Raising a lower bound with T1 and T2 operators, a few at a time: 7 electrons in 6 orbitals of the radical [C]1=CO1

The radical C₂HO (SMILES [C]1=CO1, with its heavy atoms numbered from the left). Bond lengths in Å: C1–C2 1.34; C2–O 1.35; C1–O 1.47; C2–H 1.06. We keep 7 electrons in 6 localized ROHF/6-31G orbitals of the doublet, and freeze the other 14. Filled in the mean field: 1 = σ(C2–H), 2 = π(C1–C2–O), 3 = sp(C1). Half filled: 4 = p(C1) + p(C2) − p(O). Empty: 5 = π*(C1–C2), 6 = σ*(C2–H).

Let a_p and b_p remove an up and a down electron from orbital p, and E_pq = a_p†a_q + b_p†b_q. Then H = Σ h_pq E_pq + ½ Σ (pq|rs) (E_pq E_rs − δ_qr E_ps) is defined by these rounded integrals, with h_pq = h_qp and (pq|rs) = (qp|rs) = (rs|pq). Any others are set to zero. That can drop small repulsion integrals, apart from their mean field, which we add to h. With that and the rounding, this H is only a model of the active space. Energies are in millihartree.
h11 = −2960, h22 = −2811, h33 = −2548, h44 = −2530, h55 = −2455, h66 = −1959, h13 = 13, h16 = −276, h24 = −30, h25 = 33, h36 = −10, h45 = 31
(11|11) = 704, (11|22) = 337, (11|33) = 220, (11|44) = 360, (11|55) = 351, (11|66) = 658, (22|22) = 500, (22|33) = 318, (22|44) = 482, (22|55) = 385, (22|66) = 325, (33|33) = 655, (33|44) = 317, (33|55) = 488, (33|66) = 215, (44|44) = 479, (44|55) = 388, (44|66) = 346, (55|55) = 517, (55|66) = 336, (66|66) = 674
(12|12) = 13, (14|14) = 22, (15|15) = 24, (16|16) = 157, (23|23) = 12, (24|24) = 158, (25|25) = 62, (26|26) = 8, (34|34) = 14, (35|35) = 72, (45|45) = 71, (46|46) = 12, (56|56) = 14
(11|16) = 23, (11|24) = 74, (11|25) = −86, (11|45) = −99, (22|16) = 65, (22|24) = −92, (22|25) = −20, (22|45) = −12, (33|16) = 35, (33|24) = 38, (33|25) = 93, (33|36) = 10, (33|45) = 96, (44|16) = 69, (44|24) = −73, (44|25) = −26, (44|45) = −21, (55|16) = 74, (55|24) = 66, (55|25) = 37, (55|36) = 7, (55|45) = 33, (66|16) = −19, (66|24) = 66, (66|25) = −79, (66|45) = −90
(12|14) = 17, (12|15) = −17, (12|26) = 9, (12|46) = 11, (12|56) = −12, (14|15) = −22, (14|26) = 11, (14|46) = 13, (14|56) = −15, (15|26) = −11, (15|35) = −8, (15|46) = −14, (15|56) = 16, (16|24) = 24, (16|25) = −25, (16|45) = −28, (23|34) = 12, (23|35) = 28, (24|25) = −7, (24|45) = −21, (25|45) = 65, (26|46) = 9, (26|56) = −10, (34|35) = 30, (46|56) = −12

E₀ is the lowest energy of this finite-basis H for 7 electrons with total spin 1/2. ⟨H⟩ is linear in the moments γ_pq = ⟨E_pq⟩ and Γ(pq|rs) = ⟨E_pq E_rs⟩ − δ_qr γ_ps, the spin-free one- and two-electron reduced density matrices (RDMs). As H is real, we can take the state to be real, with γ_pq = γ_qp and Γ(pq|rs) = Γ(rs|pq) = Γ(qp|sr). Minimizing ⟨H⟩ over all values of the moments that meet a chosen set of necessary conditions is a semidefinite program, and gives a lower bound (the variational 2-RDM method, or bootstrap).

Our operators are the excitations E_pq, the triplet excitations M_pq = √6 b_p†a_q, the singlet pairs S_pq = b_q a_p + b_p a_q, the triplet pairs T_pq = √6 a_q a_p, the hole pairs S† and T†, and c_p = √2 a_p and c†. The square roots only clear fractions. Averaging a state over all directions of its spin leaves γ and Γ unchanged, so we always do so, for trial states too. Then γ and Γ determine the averages of our operators' products, through ⟨a_p†a_q⟩ = γ_pq/2, ⟨a_p†b_r†b_s a_q⟩ = [2Γ(pq|rs) + Γ(ps|rq)]/6 and ⟨a_p†a_r†a_s a_q⟩ = [Γ(pq|rs) − Γ(ps|rq)]/6, and the same with a and b exchanged.

The N-representability conditions that we impose are:
- Sum rules, two for the number of electrons and one for the total spin: Σ γ_pp = 7, Σ_r Γ(pq|rr) = 6γ_pq and Σ Γ(pq|qp) = −12.
- The square O†O has ⟨O†O⟩ ≥ 0 for every real combination O of the operators in a chosen basis, so that their moment matrix ⟨A†B⟩ is positive semidefinite. It has a block for each type of operator, and the constant 1 counts as type E. Complete blocks give the P (S, T), Q (S†, T†) and G (E, M) conditions.

For a cubic operator O, the three-body terms cancel in the anticommutator {O†, O} = O†O + OO†, which we take as its square. So ⟨{O†, O}⟩ ≥ 0 is one more condition on the same moments (Erdahl). Cubic operators in the basis get blocks of their own, with entries ⟨{A†, B}⟩. The blocks Ec and Ma hold the products E_pq c_r (spin 1/2) and M_pq a_r (spin 3/2), and if complete they give the T2 condition. Sc and Ta hold S_pq c_r (spin 1/2) and T_pq a_r (spin 3/2), and give T1. Not all are independent, as S_pq c_r + S_qr c_p + S_rp c_q = 0.

This H is small enough to diagonalize, so we do that first. To make a trial state, we take the main kets of the exact lowest state, and optimize and round their amplitudes. This trial state, which we don't normalize, gives an upper bound. In its kets, pq creates the singlet pair a_p†b_q† + a_q†b_p†, pp creates a_p†b_p†, and a lone p creates a_p†.
ψ = 500|11 22 33 4⟩ − 49|11 22 55 4⟩ + 45|11 33 55 2⟩ − 41|22 33 66 4⟩ − 34|11 33 55 4⟩ + 29|11 22 44 5⟩ − 15|11 33 45 2⟩ − 14|11 33 44 2⟩ − 9|11 22 33 5⟩ + 9|22 33 46 1⟩ − 9|22 33 56 1⟩ + 8|11 24 33 5⟩ − 7|11 33 44 5⟩ − 7|22 33 44 5⟩ − 6|12 33 56 4⟩ − 6|22 33 55 4⟩ − 5|11 44 55 2⟩ − 5|12 33 44 6⟩ + 4|22 55 66 4⟩ − 4|33 55 66 2⟩ − 3|13 22 55 4⟩ + 3|16 33 44 2⟩ + 3|33 55 66 4⟩ + 2|11 33 66 2⟩ − 2|11 33 66 4⟩ + 2|16 22 33 4⟩ + 2|16 22 33 5⟩ + 2|16 25 33 4⟩ − 2|22 44 66 5⟩ − 2|22 46 55 1⟩ + 2|33 45 66 2⟩ + |22 44 56 1⟩
Its energy is U ≈ −11772.017, and its correlation energy, counted from its first ket, is 37. The orbitals hold 1.98, 1.98, 1.97, 1.00, 0.05 and 0.02 electrons. By the gap we mean U minus the lower bound, and by a gain or loss a rise or fall of the lower bound. We also use E₀ to judge our progress and decide when to stop.

We start with every linear and quadratic operator in the basis. The bound is then −11778.38.

At each step we look for single operators or small groups that would rule out the current minimizer, and shortlist them, mainly by cheap estimates that use ψ. We try each candidate by solving again, and keep the one that raises the bound most per operator. Those that we show or work through are picked afterwards: the winner, and a sample that favours large gains and violations. Choices are made before rounding, and ties or very near ties are broken arbitrarily. Gains, losses and computed bounds follow from the rounded gaps, so a very small gain or loss shows as zero. Moments, matrix entries, weights and other diagnostics are each rounded from unrounded values, so they can disagree in the last digits, or show as zero when small. Numbers are computed in floating point unless they are called proved. Proved bounds are rounded outwards, and the windows between them come from the printed numbers, as do percentages. By the minimizer we mean the optimal moments, taken near their analytic centre if they aren't unique.

In tables, O combines the new operators, and perhaps some already in the basis, so that its square has a negative average at the minimizer.

Steps 1 to 5, showing only what we keep:
step | gap | add | O | ⟨{O†, O}⟩ | in ψ | gain
1 | 6.36 | S25c3, S45c3, S55c3 | S45c3 + 0.5 S25c3 + 0.3 S55c3 | −0.026 | 0.0043 | 0.34
2 | 6.02 | S22c3, S24c3 | S55c3 + 0.2 S24c3 + 0.08 S22c3 | −0.014 | 0.0042 | 0.50
3 | 5.52 | S44c3 | S45c3 + 0.9 S44c3 − 0.1 S24c3 | −0.021 | 0.0055 | 0.23
4 | 5.29 | T14a6, T15a6 | T15a6 − 0.7 T14a6 | −0.019 | 0.0006 | 0.40
5 | 4.89 | S33c1 | S55c3 + 0.4 S25c3 + 0.2 S24c3 + 0.07 S22c3 + 0.02 S33c1 | −0.0036 | 0.0052 | 0.10

The dual solution is a certificate: it writes ⟨H⟩ as the bound plus nonnegative terms, such as weighted squares. A term's slack is its value in ψ, so the slacks add up to the gap and show where the bound, or ψ, falls short. In a tight certificate, an operator's square can therefore have a large weight only if the operator nearly annihilates ψ. A certificate's split into squares isn't unique, so squares that we quote in different places can come from different splits.

Step 6. The gap is 4.79. We try 48 candidates, and show 4.
Slack in each block or other part of the certificate, leaving out any that rounds to zero: E 1.80, M 1.23, S 0.29, S† 0.79, T 0.26, T† 0.12, Sc 0.27, Ta 0.03.
Terms with most slack, taking at most one from each block: the square of E56 − 0.97 E21 + 0.79 E14 − 0.79 E46 + … with weight 45 has 0.8; the square of M25 + 0.98 M55 − 0.2 M33 + 0.19 M16 + … with weight 20 has 0.5.
Gains from some candidates: E46c1 and E56c1 → 0.02; S15c6 and S16c4 → 0.06; S36c1 and S44c6 → 0.04; T12a6 → 0.05.
A larger group can help where its members can't. So when progress is slow, we may also add many of a block's operators at once, and repeatedly drop those that the certificate needs least. Of the groups along the way that are small enough for one step (never over 14) and keep over 15% of the gain that the pruning starts with, we take the one that gains most per operator. Blocks that are hardly violated or lack fewer than four operators are left out. A dash means that the operators added gain too little to be worth pruning, or that pruning left no such group. In blocks Ec, Ma and Sc the pruning starts from only 64 of the missing operators.
block | lowest eigenvalue if complete | missing operators | gain from all | group left by pruning | its gain | per operator
Ec | −0.028 | 216 | 4.16 | E11c4, E11c5, E14c1, E15c1, E24c5, E25c2, E33c5, E46c1, E51c6, E52c2, E52c4, E54c5, E55c4 | 0.45 | 0.035
Ma | −0.020 | 90 | 2.32 | M11a3, M11a5, M22a4, M22a5, M34a5, M43a5, M51a6, M52a4, M53a4, M53a5 | 0.48 | 0.048
Sc | −0.042 | 83 | 2.93 | S11c6, S45c6, S55c6, S66c1 | 0.46 | 0.12
Ta | −0.0063 | 18 | 0.13 | T12a6, T13a6 | 0.05 | 0.025
We keep S11c6, S45c6, S55c6 and S66c1.
Along the way we also measured S11c6, S45c6 and S55c6 together, which would have gained 0.38. That is more per operator than our choice, but we passed them over for gaining too little in all.

Step 7. The gap is 4.33. We try 48 candidates, and show 5.
Gains from some candidates: E26c1, E46c1 and E56c1 → 0.08; E46c1 → 0.01; M34a5, M43a5 and M53a5 → 0.13; S13c6 → 0.08; S16c3 → 0.05.
We again add many operators at once and prune them. In blocks Ec, Ma and Sc the pruning starts from only 64 of the missing operators.
block | lowest eigenvalue if complete | missing operators | gain from all | group left by pruning | its gain | per operator
Ec | −0.029 | 216 | 3.70 | E11c4, E11c5, E14c1, E15c1, E46c1, E56c1 | 0.28 | 0.047
Ma | −0.021 | 90 | 2.37 | M11a6, M21a5, M34a5, M43a5, M53a5 | 0.36 | 0.072
Sc | −0.044 | 79 | 2.47 | S11c5, S13c6, S14c6, S15c6, S16c2, S26c1, S66c4 | 0.70 | 0.10
Ta | −0.0058 | 18 | 0.12 | – | – | –
We keep S11c5, S13c6, S14c6, S15c6, S16c2, S26c1 and S66c4.

Step 8. The gap is 3.63. We try 31 candidates, and show 6.
Gains from some candidates: E46c1 → 0.02; M11a2 → 0.01; M34a5, M43a5 and M53a5 → 0.14; S16c4 → 0.06; S24c1 → 0.02; S55c1 → 0.11.
We again add many operators at once and prune them. In blocks Ec, Ma and Sc the pruning starts from only 64 of the missing operators.
block | lowest eigenvalue if complete | missing operators | gain from all | group left by pruning | its gain | per operator
Ec | −0.024 | 216 | 3.01 | E11c5, E15c1, E24c5, E25c2, E33c5, E46c1, E52c2, E52c4, E54c5, E55c4 | 0.32 | 0.032
Ma | −0.021 | 90 | 1.91 | M11a2, M11a4, M11a5, M12a6, M61a4 | 0.45 | 0.090
Sc | −0.035 | 72 | 1.77 | S11c4, S22c5, S33c4, S33c5, S44c5, S45c2, S55c1, S55c4, S56c1, S66c2 | 0.48 | 0.048
Ta | −0.0038 | 18 | 0.09 | – | – | –
We keep S55c1, which takes three electrons from σ(C2–H) and π*(C1–C2).

Step 9. The gap is 3.52. We try 48 candidates, and show 5.
Slack by part: E 0.88, M 1.03, S 0.28, S† 0.51, T† 0.11, Sc 0.69, Ta 0.02.
Gains from some candidates: M34a5, M43a5 and M53a5 → 0.15; M54a5 and M65a6 → 0.02; S16c4 → 0.07; S25c6 → 0.01; S46c1 → 0.07.
We again add many operators at once and prune them. In blocks Ec, Ma and Sc the pruning starts from only 64 of the missing operators.
block | lowest eigenvalue if complete | missing operators | gain from all | group left by pruning | its gain | per operator
Ec | −0.023 | 216 | 2.90 | E24c5, E33c5, E44c5, E46c1, E54c5, E55c4 | 0.18 | 0.030
Ma | −0.021 | 90 | 1.82 | M11a2, M11a4, M11a5, M12a6, M61a4 | 0.43 | 0.086
Sc | −0.035 | 71 | 1.66 | S11c3, S11c4, S12c4, S22c5, S24c5, S33c4, S33c5, S36c1, S44c1, S44c5, S45c1, S46c2, S55c4, S56c2 | 0.49 | 0.035
Ta | −0.0037 | 18 | 0.08 | – | – | –
We keep M11a2, M11a4, M11a5, M12a6 and M61a4.

Step 10. The gap is 3.09. We try 48 candidates, and show 5.
Terms with most slack: the square of S22† + 0.86 S44† − 0.47 S25† + 0.42 S11† + … with weight 22 has 0.5; the square of M55 + 0.98 M25 + 0.31 M16 − 0.16 M33 + … with weight 17 has 0.40.
Gains from some candidates: M22a4, M22a5 and M52a4 → 0.09; M34a5 and M53a5 → 0.05; M51a3 → 0.09; S46c1 → 0.02; S66c2 → 0.07.
We again add many operators at once and prune them. In blocks Ec, Ma and Sc the pruning starts from only 64 of the missing operators.
block | lowest eigenvalue if complete | missing operators | gain from all | group left by pruning | its gain | per operator
Ec | −0.027 | 216 | 2.47 | E24c5, E46c1, E51c6, E52c4, E54c2, E54c5, E55c4, E55c5 | 0.25 | 0.031
Ma | −0.024 | 85 | 1.39 | M22a4, M22a5, M24a5, M34a5, M42a4, M43a5, M52a4, M53a4, M53a5, M63a6 | 0.68 | 0.068
Sc | −0.044 | 71 | 1.33 | S11c4, S22c5, S24c5, S33c4, S33c5, S44c5, S55c4 | 0.33 | 0.047
Ta | −0.0067 | 18 | 0.03 | – | – | –
We keep M51a3, which takes two electrons from σ(C2–H) and sp(C1) and puts one into π*(C1–C2).

Step 11. The gap is 3.00. We try 50 candidates, and show 10.
The minimizer has Γ(55|55) = 0.053 (0.044 in ψ). For A = M53a5, B = M34a5 and C = M53a4,
⟨{A†, A}⟩ = 3γ55 − Γ(33|55) − 2Γ(35|53) − 3Γ(55|55) = 0.006
⟨{A†, B}⟩ = −3Γ(34|35) = 0.189, ⟨{B†, B}⟩ = 3γ33 − 2Γ(33|44) − 2Γ(33|55) − Γ(34|43) − Γ(35|53) + Γ(44|55) − Γ(45|54) = 2.93
⟨{A†, C}⟩ = Γ(33|45) − Γ(34|53) − 3Γ(45|55) = −0.12, ⟨{B†, C}⟩ = 3Γ(35|35) = −0.61, ⟨{C†, C}⟩ = 3γ55 + Γ(33|44) − 2Γ(33|55) − Γ(34|43) − Γ(35|53) − 2Γ(44|55) − Γ(45|54) = 2.96
So O = A − 0.06B + 0.03C has ⟨{O†, O}⟩ = −0.0085, against 0.016 in ψ.
Adding M34a5, M53a4 and M53a5 gains 0.09, though none of them helps alone.
Other candidates:
add | O | ⟨{O†, O}⟩ | in ψ | gain
E46c1, E56c1 | E46c1 + 0.7 E56c1 | −0.022 | 0.0047 | 0.04
M21a6 | M11a2 + 0.9 M11a4 + 0.8 M21a6 − 0.6 M11a5 + 0.3 M12a6 − 0.03 M61a4 | −0.0023 | 0.0067 | 0.01
M43a5, M53a5 | M53a5 − 0.3 M43a5 | −0.0027 | 0.019 | 0.01
M52a5 | M11a2 + M11a5 + 0.9 M52a5 − 0.2 M12a6 + 0.03 M61a4 | −0.0029 | 0.028 | 0.01
S11c4 | S14c6 − 0.8 S15c6 − 0.06 S11c5 + 0.02 S11c4 − 0.01 S66c4 | −0.0011 | 0.0014 | 0.05
S36c1 | S36c1 | −0.0013 | 0.0027 | 0.02
S46c1 | S46c1 + 0.02 S66c4 | −0.0054 | 0.0032 | 0.02
S66c2 | S14c6 − 0.9 S15c6 − 0.1 S66c2 − 0.07 S11c5 − 0.02 S66c4 | −0.00077 | 0.0021 | 0.07
T13a6 | T13a6 | −0.0077 | 0.0032 | 0.02
We keep S66c2, which takes three electrons from π(C1–C2–O) and σ*(C2–H). Since S66c2 takes an electron from the nearly empty σ*(C2–H), and its adjoint puts an electron into the nearly full π(C1–C2–O), both nearly annihilate ψ, and its square averages to only 0.14 there. The new certificate has S66c2 in the square of S15c6 − 0.97 S14c6 + 0.75 S26c1 + 0.09 S66c2 + …, with weight 50, and its cross terms with S66c2 supply −17 of the coefficient −24 of Γ(12|56) in ⟨H⟩.

Step 12. The gap is 2.932. We try 49 candidates, and show 7.
Gains from some candidates: E46c1 and E51c6 → 0.058; M34a5, M43a5, M53a4 and M53a5 → 0.243; S11c4 → 0.045; S15c3 → 0.036; S16c4 → 0.036; S24c5, S33c4 and S44c5 → 0.032; T13a6 → 0.018.
We again add many operators at once and prune them. In blocks Ec, Ma and Sc the pruning starts from only 64 of the missing operators.
block | lowest eigenvalue if complete | missing operators | gain from all | group left by pruning | its gain | per operator
Ec | −0.027 | 216 | 2.308 | E24c5, E46c1, E51c6, E52c4, E54c2, E54c5, E55c4, E55c5 | 0.249 | 0.031
Ma | −0.024 | 84 | 1.273 | M22a4, M22a5, M24a5, M34a5, M42a4, M43a5, M52a4, M53a4, M53a5 | 0.601 | 0.067
Sc | −0.047 | 70 | 1.201 | S11c4, S22c5, S24c5, S33c4, S33c5, S44c5, S55c4 | 0.361 | 0.052
Ta | −0.0088 | 18 | 0.036 | – | – | –
We keep M22a4, M22a5, M24a5, M34a5, M42a4, M43a5, M52a4, M53a4 and M53a5.

Step 13. The gap is 2.331. We try 37 candidates, and show 7.
Slack by part: E 0.69, M 0.22, S 0.20, S† 0.29, T† 0.08, Ma 0.47, Sc 0.38.
Gains from some candidates: M63a6 → 0.048; S11c4 → 0.052; S33c4 and S44c5 → 0.017; S33c4, S44c5 and S55c4 → 0.024; S44c6 → 0.034; S66c5 → 0.034; T13a6 → 0.016.
We again add many operators at once and prune them. In blocks Ec, Ma and Sc the pruning starts from only 64 of the missing operators.
block | lowest eigenvalue if complete | missing operators | gain from all | group left by pruning | its gain | per operator
Ec | −0.023 | 216 | 1.708 | E11c5, E24c5, E33c5, E44c5, E51c6, E52c4, E54c2, E54c5, E55c4, E66c5 | 0.102 | 0.010
Ma | −0.012 | 75 | 0.672 | M43a4, M52a5, M63a6 | 0.112 | 0.037
Sc | −0.034 | 70 | 0.888 | S11c3, S11c4, S13c2, S22c4, S22c5, S24c5, S33c2, S33c4, S33c5, S44c2, S44c5, S45c2, S55c2, S55c4 | 0.424 | 0.030
Ta | −0.0076 | 18 | 0.039 | – | – | –
We keep S11c4.

Step 14. The gap is 2.279. We try 39 candidates, and show 10.
Terms with most slack: the square of E25 − 0.89 E16 − 0.48 E24 − 0.67 + … with weight 88 has 0.29; the square of M53a5 − 0.3 M43a5 − 0.06 M34a5 + 0.03 M53a4 with weight 29 has 0.28; the square of S22† + 0.46 S44† + 0.44 S11† − 0.43 S25† + … with weight 43 has 0.19.
The minimizer has γ45 = −0.033 (−0.018 in ψ; coefficient 62 in ⟨H⟩, counting every term with this moment) and Γ(45|66) = 0.004 (−0.001 in ψ; coefficient −180 in ⟨H⟩). For A = S46c1, B = S56c1, C = S66c2 and D = S11c4,
⟨{A†, A}⟩ = 4 − 2γ11 − 2γ44 − 2γ66 + Γ(11|44) + Γ(11|66) + 2Γ(44|66) + 2Γ(46|64) = 0.0062
⟨{A†, B}⟩ = −2γ45 + Γ(11|45) + 2Γ(45|66) + 2Γ(46|65) = 0.0046, ⟨{B†, B}⟩ = 4 − 2γ11 − 2γ55 − 2γ66 + Γ(11|55) + Γ(11|66) + 2Γ(55|66) + 2Γ(56|65) = 0.0145
⟨{A†, C}⟩ = 2Γ(12|46) = −0.0090, ⟨{B†, C}⟩ = 2Γ(12|56) = 0.0308, ⟨{C†, C}⟩ = 8 − 4γ22 − 8γ66 + 4Γ(22|66) + 4Γ(66|66) = 0.135
⟨{A†, D}⟩ = 2γ16 − 2Γ(11|16) − 2Γ(14|46) − 2Γ(16|44) = 0.079, ⟨{B†, D}⟩ = −2Γ(15|46) − 2Γ(16|45) = −0.095, ⟨{C†, D}⟩ = 0, ⟨{D†, D}⟩ = 8 − 8γ11 − 4γ44 + 4Γ(11|11) + 4Γ(11|44) = 3.98
So O = A − 0.9B + 0.3C − 0.04D has ⟨{O†, O}⟩ = −0.0070, against 0.0044 in ψ.
Adding S46c1 and S56c1 gains 0.052, and separately they gain 0.022 and 0.017.
Other candidates:
add | O | ⟨{O†, O}⟩ | in ψ | gain
M31a3 | M53a5 + 0.4 M31a3 − 0.3 M43a5 − 0.05 M34a5 + 0.03 M53a4 | −0.0018 | 0.0094 | 0.026
M31a6, M33a6, M63a6 | M33a6 − 0.8 M31a6 − 0.8 M53a5 − 0.7 M63a6 + 0.05 M34a5 | −0.014 | 0.013 | 0.048
M41a6 | M41a6 − 0.8 M11a4 − 0.6 M11a2 | −0.0036 | 0.0055 | 0.016
M63a6 | M53a5 + 0.9 M63a6 − 0.3 M43a5 − 0.06 M34a5 | −0.0051 | 0.0054 | 0.043
S25c6 | S66c1 − 0.5 S25c6 − 0.4 S13c6 − 0.2 S25c3 − 0.2 S55c1 − 0.02 S33c1 | −0.0011 | 0.0054 | 0.018
S33c4, S44c5 | S44c5 − 0.06 S33c4 | −0.015 | 0.0059 | 0.019
S44c6 | S44c3 + 0.9 S45c3 − 0.8 S13c6 − 0.5 S44c6 − 0.14 S24c3 | −0.011 | 0.022 | 0.030
S56c1 | S14c6 − 0.6 S15c6 + 0.6 S56c1 − 0.2 S66c2 − 0.07 S11c5 + 0.03 S11c4 | −0.00095 | 0.0023 | 0.017
T13a6 | T13a6 | −0.0067 | 0.0032 | 0.015
We keep M63a6, which takes two electrons from sp(C1) and σ*(C2–H) and puts one into σ*(C2–H). The new certificate has M63a6 in the square of M53a5 − 0.31 M43a5 + 0.21 M63a6 − 0.05 M34a5 + …, with weight 31.

Step 15. The gap is 2.236. We try 30 candidates, and show 6.
The minimizer has Γ(33|66) = 0.020 (0.031 in ψ) and Γ(36|63) = −0.009 (−0.016 in ψ; coefficient 0 in ⟨H⟩). For A = T13a6,
⟨{A†, A}⟩ = 6 − 3γ11 − 3γ33 − 3γ66 + Γ(11|33) + Γ(11|66) − Γ(13|31) − Γ(16|61) + Γ(33|66) − Γ(36|63) = −0.0051
So O = A has ⟨{O†, O}⟩ = −0.0051, against 0.0032 in ψ.
Adding T13a6 gains 0.010.
Other candidates:
add | O | ⟨{O†, O}⟩ | in ψ | gain
M14a6 | M11a4 + 0.6 M11a2 − 0.53 M11a5 + 0.24 M12a6 − 0.03 M61a4 + 0.02 M14a6 | −0.00031 | 0.0030 | 0.038
M31a3 | M53a5 + 0.5 M31a3 − 0.4 M43a5 − 0.05 M34a5 + 0.03 M53a4 | −0.0024 | 0.010 | 0.026
S16c5 | S15c6 + 0.7 S16c5 − 0.5 S14c6 + 0.2 S66c2 − 0.02 S11c4 | −0.0015 | 0.0014 | 0.083
S46c1 | S46c1 + 0.5 S15c6 + 0.5 S26c1 + 0.1 S66c2 − 0.02 S11c4 + 0.02 S66c4 | −0.0031 | 0.0021 | 0.013
S56c1 | S56c1 + 0.7 S14c6 − 0.5 S15c6 − 0.2 S66c2 + 0.04 S11c4 | −0.0035 | 0.0025 | 0.083
We keep S16c5, which takes three electrons from σ(C2–H), π*(C1–C2) and σ*(C2–H). Since S16c5 takes an electron from the nearly empty σ*(C2–H), and its adjoint puts an electron into the nearly full σ(C2–H), both nearly annihilate ψ, and its square averages to only 0.0044 there. The new certificate has S16c5 in the square of S15c6 − 0.79 S14c6 + 0.68 S26c1 + 0.29 S16c5 + 0.12 S11c5 + …, with weight 71, and its cross terms with S16c5 supply 20 of the coefficient 46 of Γ(11|16) in ⟨H⟩.

Step 16. The gap is 2.153. We try 43 candidates, and show 8.
The minimizer has Γ(13|31) = −1.949 (−1.958 in ψ; coefficient 0 in ⟨H⟩). For A = M11a4, B = M33a4 and C = M31a4,
⟨{A†, A}⟩ = 3γ11 − 3Γ(11|11) − Γ(11|44) − 2Γ(14|41) = 0.005
⟨{A†, B}⟩ = −Γ(11|33) − 2Γ(13|31) = −0.0060, ⟨{B†, B}⟩ = 3γ33 − 3Γ(33|33) − Γ(33|44) − 2Γ(34|43) = 0.008
⟨{A†, C}⟩ = 3γ13 − 3Γ(11|13) − 2Γ(13|44) − Γ(14|43) = 0.008, ⟨{B†, C}⟩ = −3Γ(13|33) + Γ(13|44) − Γ(14|43) = 0.017, ⟨{C†, C}⟩ = 3γ33 − 2Γ(11|33) + Γ(11|44) − Γ(13|31) − Γ(14|41) − 2Γ(33|44) − Γ(34|43) = 0.07
So O = A + B − 0.3C has ⟨{O†, O}⟩ = −0.0077, against 0.014 in ψ.
Adding M31a4 and M33a4 gains 0.056, and separately they gain 0.008 and 0.044.
Other candidates:
add | O | ⟨{O†, O}⟩ | in ψ | gain
E46c1, E51c6 | E46c1 − E51c6 | −0.010 | 0.0051 | 0.017
E46c1, E56c1 | E46c1 + 0.9 E56c1 | −0.018 | 0.0061 | 0.015
M33a4 | M11a4 + 0.6 M33a4 + 0.5 M11a2 + 0.1 M12a6 | −0.0026 | 0.0053 | 0.044
M43a4 | M53a5 − 0.4 M43a5 + 0.4 M63a6 − 0.06 M34a5 + 0.03 M53a4 − 0.02 M43a4 | −0.0011 | 0.0067 | 0.031
S15c3 | S15c6 − 0.9 S14c6 + 0.3 S15c3 − 0.02 S11c4 | −0.0012 | 0.0073 | 0.050
S33c4, S44c5 | S44c5 − 0.06 S33c4 | −0.014 | 0.0059 | 0.025
S44c6 | S45c3 + 0.9 S44c3 − 0.7 S13c6 − 0.6 S44c6 − 0.14 S24c3 | −0.014 | 0.030 | 0.043
We keep S15c3, which takes three electrons from σ(C2–H), sp(C1) and π*(C1–C2). The new certificate has S15c3 in the square of S15c6 − 0.8 S14c6 + 0.64 S26c1 + 0.28 S16c5 + 0.05 S15c3 + …, with weight 71, and its cross terms with S15c3 supply −13 of the coefficient −20 of γ36 in ⟨H⟩.

Step 17. The gap is 2.103. We try 48 candidates, and show 10.
The minimizer has Γ(55|66) = 0.013 (0.002 in ψ). For A = M51a6,
⟨{A†, A}⟩ = 3γ55 − 2Γ(11|55) + Γ(11|66) − Γ(15|51) − Γ(16|61) − 2Γ(55|66) − Γ(56|65) = −0.0028
So O = A has ⟨{O†, O}⟩ = −0.0028, against 0.0031 in ψ.
Adding M51a6 gains 0.039.
Other candidates:
add | O | ⟨{O†, O}⟩ | in ψ | gain
M14a6 | M11a4 + 0.55 M11a2 − 0.5 M11a5 + 0.24 M12a6 − 0.03 M61a4 + 0.02 M14a6 | −0.00039 | 0.0031 | 0.042
M31a3, M32a5, M52a3 | M53a5 + 0.8 M31a3 − 0.5 M43a5 + 0.4 M32a5 − 0.06 M52a3 − 0.05 M34a5 | −0.0030 | 0.0092 | 0.064
M32a4 | M53a5 − 0.3 M43a5 + 0.3 M63a6 + 0.07 M32a4 − 0.06 M34a5 + 0.03 M53a4 | −0.00037 | 0.0066 | 0.013
M33a4 | M11a4 + 0.6 M33a4 + 0.5 M11a2 + 0.1 M12a6 | −0.0020 | 0.0053 | 0.035
M52a5 | M22a5 − 0.4 M22a4 + 0.4 M52a5 − 0.09 M52a4 + 0.04 M24a5 + 0.04 M42a4 | −0.00037 | 0.0059 | 0.042
S16c4 | S16c4 + 0.8 S14c6 − 0.8 S26c1 | −0.0070 | 0.0041 | 0.041
S44c6 | S11c6 + 0.7 S13c6 − 0.6 S66c1 + 0.4 S44c6 − 0.07 S45c6 | −0.0026 | 0.013 | 0.038
S46c1 | S46c1 + 0.6 S26c1 | −0.0065 | 0.0047 | 0.041
T13a6 | T13a6 | −0.0048 | 0.0032 | 0.011
We keep M14a6. The new certificate has M14a6 in the square of M11a4 − 0.97 M11a5 + 0.58 M11a2 + 0.018 M14a6 + …, with weight 40.

Step 18. The gap is 2.061. We try 48 candidates, and show 10.
The minimizer has γ45 = −0.035 (−0.018 in ψ; coefficient 62 in ⟨H⟩). For A = E46c1 and B = E56c1,
⟨{A†, A}⟩ = 2γ44 − Γ(11|44) + Γ(11|66) + 2Γ(46|64) = 0.000
⟨{A†, B}⟩ = 2γ45 − Γ(11|45) + 2Γ(46|65) = −0.0070, ⟨{B†, B}⟩ = 2γ55 − Γ(11|55) + Γ(11|66) + 2Γ(56|65) = 0.001
So O = A + 0.9B has ⟨{O†, O}⟩ = −0.012, against 0.0061 in ψ.
Adding E46c1 and E56c1 gains 0.008, though neither helps alone.
Other candidates:
add | O | ⟨{O†, O}⟩ | in ψ | gain
E26c1, E46c1, E56c1 | E46c1 + 0.9 E56c1 + 0.6 E26c1 | −0.020 | 0.0066 | 0.035
M31a3, M32a5, M52a3 | M53a5 + 0.8 M31a3 − 0.5 M43a5 + 0.4 M32a5 − 0.06 M52a3 − 0.05 M34a5 | −0.0029 | 0.0092 | 0.063
M51a6 | M51a6 | −0.0031 | 0.0031 | 0.049
M52a5 | M22a5 − 0.4 M22a4 + 0.4 M52a5 − 0.09 M52a4 + 0.04 M42a4 + 0.035 M24a5 | −0.00025 | 0.0059 | 0.045
S16c4 | S16c4 + 0.8 S14c6 − 0.8 S26c1 | −0.0070 | 0.0041 | 0.034
S24c5, S44c5, S55c4 | S44c5 + 0.5 S24c5 + 0.06 S55c4 | −0.015 | 0.022 | 0.032
S44c5, S55c4 | S44c5 + 0.4 S16c5 + 0.04 S55c4 | −0.0078 | 0.018 | 0.011
S46c1 | S46c1 + 0.7 S26c1 | −0.0070 | 0.0049 | 0.034
T13a6 | T13a6 | −0.0048 | 0.0032 | 0.011
We keep M51a6, which takes two electrons from σ(C2–H) and σ*(C2–H) and puts one into π*(C1–C2).

Step 19. The gap is 2.012. We try 48 candidates, and show 8.
The minimizer has γ44 = 1.001 (0.996 in ψ) and γ66 = 0.0170 (0.0159 in ψ). For A = T12a6, B = T14a6 and C = T34a6,
⟨{A†, A}⟩ = 6 − 3γ11 − 3γ22 − 3γ66 + Γ(11|22) + Γ(11|66) − Γ(12|21) − Γ(16|61) + Γ(22|66) − Γ(26|62) = −0.0003
⟨{A†, B}⟩ = −3γ24 + Γ(11|24) − Γ(12|41) + Γ(24|66) − Γ(26|64) = 0.0021, ⟨{B†, B}⟩ = 6 − 3γ11 − 3γ44 − 3γ66 + Γ(11|44) + Γ(11|66) − Γ(14|41) − Γ(16|61) + Γ(44|66) − Γ(46|64) = 0.0032
⟨{A†, C}⟩ = Γ(13|24) − Γ(14|23) = −0.002, ⟨{B†, C}⟩ = −3γ13 + Γ(13|44) + Γ(13|66) − Γ(14|43) − Γ(16|63) = 0.008, ⟨{C†, C}⟩ = 6 − 3γ33 − 3γ44 − 3γ66 + Γ(33|44) + Γ(33|66) − Γ(34|43) − Γ(36|63) + Γ(44|66) − Γ(46|64) = 0.05
So O = A − 0.6B + 0.1C has ⟨{O†, O}⟩ = −0.0025, against 0.0051 in ψ.
Adding T12a6 and T34a6 gains 0.001, and separately they gain 0.001 and 0.000.
Other candidates:
add | O | ⟨{O†, O}⟩ | in ψ | gain
E26c1, E46c1, E56c1 | E46c1 + 0.8 E56c1 + 0.6 E26c1 | −0.013 | 0.0059 | 0.020
M15a6 | M51a6 + 0.02 M14a6 − 0.01 M15a6 | −0.0010 | 0.0018 | 0.031
M31a4, M33a4 | M11a4 + M33a4 + 0.6 M11a2 − 0.4 M31a4 | −0.0057 | 0.017 | 0.030
M41a6 | M11a4 − 0.8 M11a5 − 0.7 M41a6 + 0.5 M11a2 + 0.24 M12a6 − 0.03 M61a4 | −0.0010 | 0.0040 | 0.016
M52a5 | (no short one found with round coefficients and a sizeable violation) | – | – | 0.040
S35c6 | S14c6 − 0.7 S35c6 + 0.6 S16c2 | −0.0056 | 0.0063 | 0.003
S46c1 | S46c1 + 0.7 S26c1 + 0.02 S66c4 | −0.0064 | 0.0034 | 0.030
We keep M52a5, which takes two electrons from π(C1–C2–O) and π*(C1–C2) and puts one into π*(C1–C2).

Step 20. The gap is 1.972. We try 50 candidates, and show 10.
The minimizer has Γ(11|13) = −0.0014 (0.0011 in ψ; coefficient 0 in ⟨H⟩) and γ66 = 0.0170 (0.0159 in ψ). For A = S11c6, B = S13c6, C = S44c6 and D = S45c6,
⟨{A†, A}⟩ = 8 − 8γ11 − 4γ66 + 4Γ(11|11) + 4Γ(11|66) = 0.0040
⟨{A†, B}⟩ = −4γ13 + 4Γ(11|13) + 2Γ(13|66) = −0.00154, ⟨{B†, B}⟩ = 4 − 2γ11 − 2γ33 − 2γ66 + 2Γ(11|33) + Γ(11|66) + 2Γ(13|31) + Γ(33|66) = 0.0056
⟨{A†, C}⟩ = 4Γ(14|14) = 0.0013, ⟨{B†, C}⟩ = 4Γ(14|34) = −0.0122, ⟨{C†, C}⟩ = 8 − 8γ44 − 4γ66 + 4Γ(44|44) + 4Γ(44|66) = 0.056
⟨{A†, D}⟩ = 4Γ(14|15) = 0.064, ⟨{B†, D}⟩ = 2Γ(14|35) + 2Γ(15|34) = 0.003, ⟨{C†, D}⟩ = −4γ45 + 4Γ(44|45) + 2Γ(45|66) = 0.160, ⟨{D†, D}⟩ = 4 − 2γ44 − 2γ55 − 2γ66 + 2Γ(44|55) + Γ(44|66) + 2Γ(45|54) + Γ(55|66) = 1.94
So O = A + 0.9B + 0.3C − 0.06D has ⟨{O†, O}⟩ = −0.0018, against 0.0088 in ψ.
Adding S44c6 gains 0.026.
Other candidates:
add | O | ⟨{O†, O}⟩ | in ψ | gain
E46c1, E56c1 | E46c1 + 0.9 E56c1 | −0.0067 | 0.0061 | 0.003
M23a4, M23a5, M43a4, M52a3 | M23a5 + 0.5 M23a4 − 0.4 M63a6 + 0.07 M52a3 − 0.07 M53a4 + 0.06 M43a4 | −0.0039 | 0.0076 | 0.136
M31a3, M43a4, M51a5 | M53a5 + 0.8 M31a3 − 0.4 M43a5 − 0.3 M51a5 − 0.06 M34a5 − 0.02 M43a4 | −0.0029 | 0.012 | 0.049
M54a5 | M51a6 − 0.3 M54a5 + 0.02 M14a6 | −0.00083 | 0.0034 | 0.025
M61a5 | M51a6 + 0.1 M61a5 + 0.02 M14a6 | −0.0013 | 0.0027 | 0.029
S16c4 | S16c4 + 0.9 S14c6 − 0.8 S26c1 − 0.02 S66c4 | −0.0067 | 0.0033 | 0.031
S35c6 | S14c6 − 0.6 S35c6 + 0.5 S16c2 + 0.4 S16c5 | −0.0048 | 0.0045 | 0.003
S46c1 | S46c1 + 0.6 S26c1 + 0.02 S66c4 | −0.0061 | 0.0033 | 0.031
T35a6 | T14a6 − 0.7 T15a6 + 0.4 T35a6 | −0.0034 | 0.0035 | 0.002
We keep M23a4, M23a5, M43a4 and M52a3. To see why M23a5 and M52a3 go together, note that M23a5|11 33 55 4⟩ = M52a3|11 22 33 4⟩. These kets have amplitudes −34 and 500 in ψ, so they cancel in M23a5 + 0.068 M52a3. Its square averages to 0.041 in ψ, against 0.068 for M23a5 alone. The new certificate has M52a3 in the square of M53a5 + 0.49 M63a6 − 0.45 M43a5 − 0.44 M23a5 − 0.04 M52a3 + …, with weight 29.

At step 1 we also tried adding many operators at once and pruning them, but got no better small group. With 48 operators added, the bound is −11773.853 and the gap is 1.836. We stop here to keep the program small.

Gains from completing one block: Ec → 1.217; Ma → 0.501; Sc → 0.674; Ta → 0.006.
Completing every cubic block would leave a gap of 0.499.

To see which of the first 18 choices still matter, we take each out of the final basis in turn:
operators | gain when added | loss if removed now
S25c3, S45c3, S55c3 | 0.34 | 0.825
S22c3, S24c3 | 0.50 | 0.318
S44c3 | 0.23 | 0.058
T14a6, T15a6 | 0.40 | 0.007
S33c1 | 0.10 | 0.049
S11c6, S45c6, S55c6, S66c1 | 0.46 | 0.771
S11c5, S13c6, S14c6, S15c6, S16c2, S26c1, S66c4 | 0.70 | 1.33
S55c1 | 0.11 | 0.033
M11a2, M11a4, M11a5, M12a6, M61a4 | 0.43 | 0.664
M51a3 | 0.09 | 0.093
S66c2 | 0.07 | 0.198
M22a4, M22a5, M24a5, M34a5, M42a4, M43a5, M52a4, M53a4, M53a5 | 0.601 | 0.894
S11c4 | 0.052 | 0.148
M63a6 | 0.043 | 0.162
S16c5 | 0.083 | 0.194
S15c3 | 0.050 | 0.058
M14a6 | 0.042 | 0.050
M51a6 | 0.049 | 0.054

The sum-of-squares certificate for the conditions that we chose, rounded to rational numbers and verified in exact arithmetic, proves E₀ ≥ −11773.854. These are some of its main squares:
weight | operator | slack
109 | S11c6 + 0.19 S66c1 − 0.18 S45c3 − 0.09 S25c3 + … | 0.06
96 | S15c6 − 0.65 S14c6 + 0.48 S26c1 + 0.43 S16c2 + … | 0.14
49 | M11a5 − 0.79 M11a4 − 0.37 M11a2 − 0.31 M12a6 + … | 0.11
33 | M22a5 + 0.43 M11a2 − 0.41 M22a4 + 0.28 M11a4 + … | 0.09
29 | M53a5 + 0.49 M63a6 − 0.45 M43a5 − 0.44 M23a5 + … | 0.19
24 | S55c3 + 0.51 S45c3 + 0.48 S25c3 − 0.22 S66c1 + … | 0.05

With the trial state, we have proved −11773.854 ≤ E₀ ≤ −11772.017, a window of 1.837, or 5.0% of ψ's correlation energy. Our earlier diagonalization gave E₀ ≈ −11772.151, so the lower bound is off by 1.703 and the upper by 0.134.